The C4–C7 spin correlation in triplet m-xylylene from energy bounds alone

m-Xylylene, C₈H₈, is the planar ring C(CH₂)–CH–C(CH₂)–CH–CH–CH, numbered 1 to 6 in that order, with C7 on C1 and C8 on C3. The ring atoms lie on a circle in the yz plane, with z pointing from its centre to C2 and numbers increasing from +z towards +y, and outside bonds are radial (120° angles within substituents). Its bonds, and their symmetric copies, are C1–C2 = 1.42, C3–C4 = 1.43, C4–C5 = 1.39, C1–C7 = 1.41 and C–H = 1.09 Å. Ĥ is the Coulomb Hamiltonian of 8 π electrons (48 more are frozen) in 8 orbitals: π₁² π₂² π₃² π₄¹ π₅¹ of Hartree–Fock (ROHF) in cc-pVDZ, and the 3 virtual π combinations closest to the STO-3G space. Its rounded integrals define a finite-basis problem, not the continuum one. Energies are in mEh, with totals counted from E(ROHF) = −307.548 Eh. The spin-averaged Fock levels are π₁ −507, π₂ −373 (24% each on C1 and C3), π₃ −352 (35% on C5), π₄ −103 (42% each on C7 and C8), π₅ −101 (37% each on C7 and C8), π₆ 264 (37% on C5), π₇ 297 (26% each on C1 and C3) and π₈ 481 (18% each on C1 and C3). Percentages are uncertified weights of orbitals on atoms and, below, of vectors in excitations i → a of the ROHF determinant (only the largest are listed).

ψ is the lowest of 1192 ³B₂ states (in C₂v), and A is the C4–C7 spin correlation, the scalar product of the π spins on the two atoms, averaged over its C₂v images. Operators are projected on these states. Atomic orbitals are the valence STO-3G functions, projected on the active orbitals and Löwdin-orthogonalized. Enclose ⟨A⟩ in ψ from the concavity of the lowest energy of Ĥ + λA, using a sharp floor under the second level and these trial states, found anew at each λ in fixed orbitals: configuration interaction truncated by excitation rank. Bounds are rounded outwards. Widths are taken from the printed bounds; other table entries, intermediate steps and diagnostics use unrounded values.

As exceptions, the worked example's bounds on ⟨A⟩, its δ, each λ* and ratios quoted in the text come from the printed numbers. The Ritz bound U is rounded up, and Temple's L down.

The ROHF value is 0.0307. A's spectrum lies between A₋ = −0.75 and A₊ = 0.25. With ψ as a trial state, the lowest ³B₂ level of Ĥ + λ(A − 0.03) obeys E₀(λ) ≤ E₀(0) + λ(⟨A⟩ − 0.03). So ⟨A⟩ is enclosed by a Ritz bound U ≥ E₀(0) and Temple's L = E − σ²/(β − E) ≤ E₀(±λ), where E and σ are a trial state's mean energy and spread. β is the second level (at λ = 0, 28% π₂ → π₅) rounded down, and is proved by an untimed Cholesky factorization after lifting the lowest state. λ is in mEh.

CISDT (594 functions) has U = −81.2. At λ = 200, L = −74.46 − 60.496²/(18 + 74.46) ≈ −114.1, so ⟨A⟩ ≥ 0.03 + (−114.1 + 81.2)/200 ≈ −0.14. At λ = −500, L = −117.96 − 68.304²/(70 + 117.96) ≈ −142.8, so ⟨A⟩ ≤ 0.03 + (−81.2 + 142.8)/500 ≈ 0.16.
λ | E | σ | β | L | ⟨A⟩
−2000 | −296.8 | 130 | −114 | −389.4 | ≤ 0.19
−1000 | −169.6 | 85.7 | 23 | −207.8 | ≤ 0.16
−500 | −118.0 | 68.3 | 70 | −142.8 | ≤ 0.16
−200 | −93.4 | 61.2 | 83 | −114.7 | ≤ 0.20
−100 | −86.9 | 59.7 | 78 | −108.5 | ≤ 0.31
0 | −81.3 | 59.0 | 66 | −104.9 | –
50 | −79.0 | 58.9 | 57 | −104.5 | ≥ −0.44
100 | −77.0 | 59.1 | 45 | −105.7 | ≥ −0.22
200 | −74.5 | 60.5 | 18 | −114.1 | ≥ −0.14
500 | −103.8 | 121 | −71 | −549.8 | ≥ −0.91
1000 | −370.2 | 227 | −210 | −691.2 | ≥ −0.58

Summed over excited states, the uncertified curvature −E₀″(0) is χ = 2×0.0589²/284 (36% π₃ → π₆) + 2×0.0535²/309 (15% π₃ → π₆) + 2×0.0514²/461 (21% π₃ → π₆) + 2×0.0622²/487 (11% π₂ π₃ → π₅ π₆) + … ≈ 0.000136. If the uncertainty δ = U − L(0) = 23.7 and χ stayed constant, ±λ would give a width of 2δ/λ + χλ, which is least, 0.16, at λ* = √(47.4/0.000136) ≈ 590. At the two best λ, though, E − L is 40 and 25. Of the actual 0.30, rounding aside, about 80% comes from the errors of L, 15% from curvature and the rest from the error of U.

For each trial space, trying round λ in a range set by λ*, the excitation gap and A's spread, and with the width in units of 0.0487, the distance from ROHF's 0.0307 to the uncertified true 0.0794:
trial | dimension | ms each | δ | λ* | best λ tried | lower | upper | width
ROHF | 1 | <0.1 | 810 | 3500 | 100, −500 | A₋ | A₊ | 21
CIS | 22 | 0.3 | 530 | 2800 | 200, −1000 | A₋ | A₊ | 21
CISD | 178 | 3 | 57 | 920 | 200, −1000 | −0.35 | 0.24 | 12
CISDT | 594 | 29 | 24 | 590 | 200, −500 | −0.14 | 0.16 | 6.2
CISDTQ | 1010 | 130 | 1.5 | 150 | 100, −200 | 0.054 | 0.100 | 0.94
CISDTQ5 | 1173 | 220 | 0.27 | 63 | ±50 | 0.070 | 0.088 | 0.37

From CISDT to CISDTQ5, δ shrinks 89-fold and the width 17-fold. The ROHF value, 0.0307, is first excluded by CISDTQ, and CISDTQ5 proves that correlation in this space raises ⟨A⟩ by 0.039 to 0.058. ⟨A⟩ is positive, as CISDTQ is the first to prove.